Bounds on ground-state correlations in the Hubbard model on the chain at n = 5/6

Spin-½ electrons move on an infinite one-dimensional lattice. The bonds are j–(j+1). Each site has two bonds.

  H = −Σ_bonds t T_ij + Σ_sites U d_i,

with T_ij = Σ_σ (c†_iσ c_jσ + h.c.), n_i = n_i↑ + n_i↓ and d_i = n_i↑ n_i↓. Here t = 1 and U = 2. There are n = 5/6 electrons per site, and e is the ground-state energy per site. What can be proved about ⟨d_0⟩ and ⟨T_01⟩ and about other local means, in any ground state averaged over the translations and point symmetries of H?

Bounds and proved ranges are rounded outwards (lower ends down, upper ends up), and a tiny safety margin can shift even round values. Percentages and ratios come from the printed numbers.

Averaging also over spin rotations changes none of the means bounded here. The state's expectation values (moments) have the given density, and obey four more kinds of constraint. Minimizing and maximizing a mean over all symmetric moments that do so is a semidefinite program, whose dual certifies the range.

Positivity: ⟨O†O⟩ ≥ 0 for every O on one bond, and for all linear combinations of the following. Operators are taken from windows: those of radius 0 to 7, counted in bonds, around the site 0 hold 1, 3, 5, 7, 9, 11, 13 and 15 sites. The largest supplies c_i; b_i. That of radius 4 supplies S_i; {n_i, n_i²}; c_i c_i; c†_i c_j; c_i c_j; ñ_i c_j; S_i c_j; c†_i c_j c_j; S_i S_j; S_i c_l; ñ_i c_l. Here a pair i, j is a bond; l is two bonds from i; ñ_i = n_i − 1; b_iσ = (2n_i,−σ − 1)c_iσ; S is the spin. Adjoints and all spin components are included. Positivity is also imposed for all O on the sites 0 1 2. These involve 759 moments and give e ≥ −0.9579.

Energy: a ground state lies below every trial state. Uncorrelated sites, filled at random so as to minimize just the on-site terms, have energy 0. A Hartree–Fock state with no appreciable local spins and about equal densities on all sites gives e ≤ −0.8826. Matrix-product states of bond dimension 16, 40 and 100 give e ≤ −0.9361, −0.9411 and −0.9420. So the moments' energy is held below −0.9420.

Stationarity: ⟨[H, O]⟩ = 0 for every number-conserving O. A search among O of low degree gave 16 independent equations with no new moments, raising the bound to −0.9574. An example follows. We write P_ij = c†_i↑ c†_i↓ c_j↓ c_j↑ + h.c., X_ij = Σ_σ (c†_iσ c_jσ + h.c.) n_i,−σ, Y_ij = Σ_σ (c†_iσ c_jσ + h.c.)(n_i,−σ − n_j,−σ)², S_ij = ½ c†_i σ c_j + h.c. (σ being the Pauli matrices) and R_kij = c†_k↑ c†_k↓ (c_i↓ c_j↑ + c_j↓ c_i↑) + h.c.
O = Σ_σ n_i,−σ c†_iσ c_jσ − h.c., with i = 2, j = 1, gives after merging equivalent terms
  4⟨d_1⟩ − ⟨n_1 n_2⟩ + 4⟨S_1·S_2⟩ + 2⟨P_12⟩ + ⟨Y_12⟩ + ⟨X_02⟩ − 0.5⟨n_2 T_13⟩ + 2⟨S_2·S_13⟩ + ⟨R_213⟩ = 0.
From the best trial state's unrounded means these terms are about 0.46204, −0.55950, −0.76804, 0.24416, 0.78017, 0.12229, 0.01992, −0.60830 and 0.30686, with sum −0.00040. Without stationarity, the moments found at the lowest and highest ⟨d_0⟩ make it −0.46 and 0.41.

Stability: the state is a ground state of H − μN for some chemical potential μ, so ⟨O†[H − μN, O]⟩ ≥ 0. This is imposed for linear combinations of one-site operators from the window of radius 4. Since μ is unknown, they have to conserve N. For Hermitian O it is the sum rule ⟨[O, [H, O]]⟩ ≥ 0:
  O = d_0 gives 2⟨X_01⟩ ≥ 0;
  O = n_0 gives 2⟨T_01⟩ ≥ 0.

The table has the proved ranges as constraints are added, and then as some are weakened again.
constraints | ⟨d_0⟩ | ⟨T_01⟩ | seconds
single bonds and energy | 0.0212 to 0.2921 | 0.984 to 1.667 | <0.1
positivity and energy | 0.0806 to 0.1399 | 1.103 to 1.222 | 4
+ stationarity | 0.1013 to 0.1269 | 1.144 to 1.196 | 5
+ stability | 0.1013 to 0.1269 | 1.144 to 1.196 | 4
all four, with the mean-field ceiling −0.8826 | 0.0868 to 0.1476 | 1.056 to 1.196 | 4
no energy ceiling | 0.0000 to 0.4167 | −0.001 to 1.196 | 3
no energy ceiling and no stability | 0.0000 to 0.4167 | −1.194 to 1.196 | 4
For ⟨d_0⟩, stationarity narrows the range by 57%. With no ceiling it is 16 times as wide. For ⟨T_01⟩, stationarity narrows the range by 56%. With no ceiling it is 23 times as wide, and there stability cuts 50% of the range.

With all constraints, the proved ranges are these, beside uncertified values.
mean | bonds apart | proved range | best trial state | mean field
⟨d_0⟩ | 0 | 0.1013 to 0.1269 | 0.1155 | 0.1736
⟨T_01⟩ | 1 | 1.144 to 1.196 | 1.173 | 1.230
⟨T_02⟩ | 2 | 0.253 to 0.341 | 0.302 | 0.318
⟨T_03⟩ | 3 | −0.342 to −0.210 | −0.277 | −0.300
⟨T_04⟩ | 4 | −0.330 to −0.139 | −0.255 | −0.276
⟨S_0·S_1⟩ | 1 | −0.221 to −0.168 | −0.192 | −0.142
⟨S_0·S_2⟩ | 2 | −0.044 to 0.042 | 0.002 | −0.010
⟨S_0·S_3⟩ | 3 | −0.102 to 0.082 | −0.010 | −0.008
⟨S_0·S_4⟩ | 4 | −0.173 to 0.151 | −0.011 | −0.007
⟨n_0 n_1⟩ | 1 | 0.528 to 0.587 | 0.559 | 0.505
⟨n_0 n_2⟩ | 2 | 0.635 to 0.711 | 0.678 | 0.682
⟨n_0 n_3⟩ | 3 | 0.613 to 0.751 | 0.686 | 0.683
⟨n_0 n_4⟩ | 4 | 0.592 to 0.790 | 0.688 | 0.685
⟨P_01⟩ | 1 | 0.102 to 0.143 | 0.122 | 0.189
⟨P_02⟩ | 2 | −0.037 to 0.033 | 0.001 | 0.013
⟨P_03⟩ | 3 | −0.071 to 0.061 | 0.001 | 0.011

The sign of the spin correlation is antiferromagnetic for ⟨S_0·S_1⟩, and left open for ⟨S_0·S_2⟩, ⟨S_0·S_3⟩ and ⟨S_0·S_4⟩. The ranges exclude the mean-field value of ⟨d_0⟩, ⟨T_01⟩, ⟨S_0·S_1⟩, ⟨n_0 n_1⟩ and ⟨P_01⟩. The energy itself is known to 1.6% of the 0.9420 gained over the uncorrelated sites: −0.9574 ≤ e ≤ −0.9420.